Density inequalities against level counting for Pa

In atomic units and in the continuum, 91 electrons around a fixed charge 91 have H = Σ (pᵢ²/2 − 91/rᵢ) + Σ 1/rᵢⱼ, with 4095 pairs. Bound the lowest energy E.

Final and intermediate bounds are rounded outwards (lower ones down, upper ones up) unless marked ≈, with the constant K rounded down. Gaps come from the printed bounds.

1. No repulsion. The kinetic energy at density ρ is at least K∫ρ^(5/3) (Lieb–Thirring), with K = 2.23 (Frank, Hundertmark, Jex and Nam), and Kρ^(5/3) − Wρ ≥ −cW₊^(5/2) with c = 0.4(0.6/K)^(3/2). Here c ≤ 0.0559. Write 91/r = W + 91/0.45, so that W > 0 only for r < 0.45 and ∫W₊^(5/2) = (5π²/4)·91^(5/2)·√0.45 ≤ 653800. Then E ≥ −0.0559·653800 − 91·91/0.45 ≥ −54950.

2. Screening. By Lieb and Oxford, Σ 1/rᵢⱼ averages at least the Hartree energy D less 1.68∫ρ^(4/3). Since 1.68ρ^(4/3) ≤ 0.06ρ^(5/3) + 0.84²ρ/0.06, that costs 0.84²·91/0.06 ≤ 1071 and leaves K = 2.17, with c ≤ 0.0582. By convexity D ≥ ∫ρu/r − ½∫u′²dr for any u(r) with u(0) = 0.
Take u = 91 − 91(1 − x)² for x = r/0.4 below 1, and u = 91 beyond. Then (91 − u)/r = W, with W = 91(1 − x)²/r inside and W = 0 outside.
½∫u′²dr = (91²·4/3)/0.8 ≤ 13810 and ∫W₊^(5/2) = 4π·(512/693)·91^(5/2)·√0.4 ≤ 463900, so
E ≥ −0.0582·463900 − 13810 − 1071 ≥ −41880.
With u = 91 − 91/(1 + 3.8r)² the potential left over has rW = 91/(1 + 3.8r)².
½∫u′²dr = 2·91²·3.8/5 ≤ 12590 and ∫W₊^(5/2) = (35π²/32)·91^(5/2)/√3.8 ≤ 437500, so
E ≥ −0.0582·437500 − 12590 − 1071 = −78247/2 ≥ −39130.

3. Counting levels instead. Without repulsion the electrons fill the shells −8281/(2n²) as 2, 8, 18, 32, 31, and E ≥ −(8281/2)·(2 + 8/4 + 18/9 + 32/16 + 31/25) ≥ −38260.

4. A trial state. For this bound, take the filling 1s² 2p⁶ 2s² 3d¹⁰ 3s² 3p⁶ 4f¹⁴ 4s² 4p⁶ 4d¹⁰ 5g¹⁸ 5s² 5p⁶ 5d⁵, which needn't be the atom's own. Average over determinants and drop exchange. By Newton's theorem each pair repels by at most ⟨1/r⟩ of its later member, so each subshell sees a point charge Z* and can be hydrogenic. Within a nodeless one there is a further factor 1 − C(4n, 2n)/16ⁿ, at most 5/8 for 1s, 0.73 for 2p, 0.78 for 3d, 0.81 for 4f and 0.83 for 5g. Some combination of hydrogenic 3d, 4d and 5d is orthogonal to the 3d and 4d already chosen, and serves as 5d with energy at most −Z*²/50; likewise for 2s, 3s, 3p, 4s, 4p, 4d, 5s and 5p.
1s²: Z* = 91 − 5/16 = 90.6875, energy −2·90.6875²/2 ≤ −8224
2p⁶: Z* = 91 − 2 − 2.5·0.73 = 87.175, energy −6·87.175²/8 ≤ −5699
2s²: Z* = 91 − 8 − 0.5 = 82.5, energy −2·82.5²/8 ≤ −1701
3d¹⁰: Z* = 91 − 10 − 4.5·0.78 = 77.49, energy −10·77.49²/18 ≤ −3335
3s²: Z* = 91 − 20 − 0.5 = 70.5, energy −2·70.5²/18 ≤ −552
3p⁶: Z* = 91 − 22 − 2.5 = 66.5, energy −6·66.5²/18 ≤ −1474
4f¹⁴: Z* = 91 − 28 − 6.5·0.81 = 57.735, energy −14·57.735²/32 ≤ −1458
4s²: Z* = 91 − 42 − 0.5 = 48.5, energy −2·48.5²/32 ≤ −147
4p⁶: Z* = 91 − 44 − 2.5 = 44.5, energy −6·44.5²/32 ≤ −371
4d¹⁰: Z* = 91 − 50 − 4.5 = 36.5, energy −10·36.5²/32 ≤ −416
5g¹⁸: Z* = 91 − 60 − 8.5·0.83 = 23.945, energy −18·23.945²/50 ≤ −206
5s²: Z* = 91 − 78 − 0.5 = 12.5, energy −2·12.5²/50 ≤ −6.2
5p⁶: Z* = 91 − 80 − 2.5 = 8.5, energy −6·8.5²/50 ≤ −8.6
5d⁵: Z* = 91 − 86 − 2 = 3, energy −5·3²/50 = −0.9
The sum is −23598.7, and rounding up, E ≤ −23590.

Result: −38260 ≤ E ≤ −23590. Relative to the trial state's total binding, 23590, the gaps are 133% (Lieb–Thirring), 77.5% (quadratic screening), 65.9% (algebraic screening) and 62.2% (bare shells). A numerical mean field gives −25010 (uncertified), 13250 above the lower bound and 1420 below the upper. Steps 1 and 3 bound the same operator, and step 1 is 16690 lower. With its radius retuned it scales as 1/K, so the semiclassical K = 2.871 would give −54950·2.23/2.871 ≈ −42700. Screening wins back 15820, which is less than that loss of 16690.

Second case. Density inequalities against level counting for Np²⁺. 91 electrons around a fixed charge 93 have H = Σ (pᵢ²/2 − 93/rᵢ) + Σ 1/rᵢⱼ, with 4095 pairs.

1. No repulsion. Here c ≤ 0.0559. Write 93/r = W + 93/0.44, so that W > 0 only for r < 0.44 and ∫W₊^(5/2) = (5π²/4)·93^(5/2)·√0.44 ≤ 682600. Then E ≥ −0.0559·682600 − 91·93/0.44 ≥ −57400.

2. Screening. By Lieb and Oxford, Σ 1/rᵢⱼ averages at least the Hartree energy D less 1.68∫ρ^(4/3). Since 1.68ρ^(4/3) ≤ 0.06ρ^(5/3) + 0.84²ρ/0.06, that costs 0.84²·91/0.06 ≤ 1071 and leaves K = 2.17, with c ≤ 0.0582. By convexity D ≥ ∫ρu/r − ½∫u′²dr for any u(r) with u(0) = 0.
Take u = 93 − 2x − 93(1 − x)² for x = r/0.4 below 1, and u = 91 beyond. Then (93 − u)/r = W + 2/0.4, with W = 93(1 − x)²/r inside and W ≤ 0 outside.
½∫u′²dr = (93²·4/3 − 2·2·93 + 2²)/0.8 ≤ 13960 and ∫W₊^(5/2) = 4π·(512/693)·93^(5/2)·√0.4 ≤ 489800, so
E ≥ −0.0582·489800 − 13960 − 91·2/0.4 − 1071 ≥ −44000.
Take u = 93 − 2x − 93(1 − x)⁴ for x = r/0.7 below 1, and u = 91 beyond. Then (93 − u)/r = W + 2/0.7, with W = 93(1 − x)⁴/r inside and W ≤ 0 outside.
½∫u′²dr = (93²·16/7 − 2·2·93 + 2²)/1.4 ≤ 13860 and ∫W₊^(5/2) = 4π·(524288/969969)·93^(5/2)·√0.7 ≤ 474000, so
E ≥ −0.0582·474000 − 13860 − 91·2/0.7 − 1071 ≥ −42780.

3. Counting levels instead. Without repulsion the electrons fill the shells −8649/(2n²) as 2, 8, 18, 32, 31, and E ≥ −(8649/2)·(2 + 8/4 + 18/9 + 32/16 + 31/25) ≥ −39960.

4. A trial state.
1s²: Z* = 93 − 5/16 = 92.6875, energy −2·92.6875²/2 ≤ −8590
2p⁶: Z* = 93 − 2 − 2.5·0.73 = 89.175, energy −6·89.175²/8 ≤ −5964
2s²: Z* = 93 − 8 − 0.5 = 84.5, energy −2·84.5²/8 ≤ −1785
3d¹⁰: Z* = 93 − 10 − 4.5·0.78 = 79.49, energy −10·79.49²/18 ≤ −3510
3s²: Z* = 93 − 20 − 0.5 = 72.5, energy −2·72.5²/18 ≤ −584
3p⁶: Z* = 93 − 22 − 2.5 = 68.5, energy −6·68.5²/18 ≤ −1564
4f¹⁴: Z* = 93 − 28 − 6.5·0.81 = 59.735, energy −14·59.735²/32 ≤ −1561
4s²: Z* = 93 − 42 − 0.5 = 50.5, energy −2·50.5²/32 ≤ −159
4p⁶: Z* = 93 − 44 − 2.5 = 46.5, energy −6·46.5²/32 ≤ −405
4d¹⁰: Z* = 93 − 50 − 4.5 = 38.5, energy −10·38.5²/32 ≤ −463
5g¹⁸: Z* = 93 − 60 − 8.5·0.83 = 25.945, energy −18·25.945²/50 ≤ −242
5s²: Z* = 93 − 78 − 0.5 = 14.5, energy −2·14.5²/50 ≤ −8.4
5p⁶: Z* = 93 − 80 − 2.5 = 10.5, energy −6·10.5²/50 ≤ −13
5d⁵: Z* = 93 − 86 − 2 = 5, energy −5·5²/50 = −2.5
The sum is −24850.9, and rounding up, E ≤ −24850.

Result: −39960 ≤ E ≤ −24850. Relative to the trial state's total binding, 24850, the gaps are 131% (Lieb–Thirring), 77.1% (quadratic screening), 72.2% (quartic screening) and 60.8% (bare shells). A numerical mean field gives −26330 (uncertified). Steps 1 and 3 bound the same operator, and step 1 is 17440 lower. With its radius retuned it scales as 1/K, so the semiclassical K = 2.871 would give −57400·2.23/2.871 ≈ −44600. Screening wins back 14620, which is less than that loss of 17440.